A two-dimensional exciton near a metal gate

At the distance d = 20 begins a metal, so v = 1/r − 1/√(r² + 1600). In excitonic units the relative motion in the continuum plane has H = −½∇² + V, with V = −v. Enclose E, the second level with angular momentum m = 0.

Bounds are rounded outwards (lower ones down, upper ones up), and coefficients so as to raise the parabola. Gaps and percentages come from the printed numbers.

Near 0, v ≈ 1/r − 0.025, and far out v ≈ 800/r³. Since V ≥ −1/r, the Coulomb level with one node, n = 3/2, gives E ≥ −1²/(2·1.5²) = −2/9. V is concave in r², so it lies below the parabola −0.1416 + 0.0006787r² that touches at r = 9. Its frequency is ω = √0.0013574, so E ≤ −0.1416 + 3ω ≤ −0.031.

Some values, each from the unrounded v:
r | r·v | V | parabola
0.1 | 0.998 | −9.98 | −0.142
0.4 | 0.990 | −2.48 | −0.141
0.9 | 0.978 | −1.09 | −0.141
2 | 0.950 | −0.475 | −0.139
3 | 0.925 | −0.308 | −0.135
4 | 0.900 | −0.225 | −0.131
5 | 0.876 | −0.175 | −0.125
9 | 0.780 | −0.0867 | −0.0866
20 | 0.553 | −0.0276 | 0.130

Temple's E ≥ ⟨H⟩ − variance/(ρ − ⟨H⟩) needs a floor ρ under all but two levels of m = 0. Counting nodes in a staircase below V gives ρ = −0.059.

Lehmann's and Ritz's bounds from (1 + (α − 2)r)exp(−αr), with a geometric sequence of α chosen afresh in each row. The moments (uncertified) are Ritz's, and the variance is that of the mixture with the highest Temple bound. Gaps are relative to the binding at the best upper bound.
functions | first α | ratio | ⟨r⟩ | ⟨v⟩ | variance | lower | upper | gap/binding | seconds, given the α
2 | 0.63 | 1.2 | 3.64 | 0.384 | 8.7e-6 | −0.19736 | −0.19720 | 8.1e-4 | 0.02
3 | 0.46 | 1.2 | 3.50 | 0.421 | 1.9e-7 | −0.19733522 | −0.19733476 | 2.3e-6 | 0.02
4 | 0.4 | 1.3 | 3.50 | 0.419 | 4.4e-8 | −0.197335186 | −0.197335102 | 4.3e-7 | 0.03

So −0.197335186 ≤ E ≤ −0.197335102. Half of the variance comes from r < 4.7 with two functions, and from r < 12 with 4. Relative to the binding energy, the earlier lower bound falls short of the best upper one by 13% (Coulomb).

Varying d:
d | lower | upper
7 | −0.15326 | −0.15325
14 | −0.18684 | −0.18683
20 | −0.19734 | −0.19733
28 | −0.20441 | −0.20440
56 | −0.21330 | −0.21329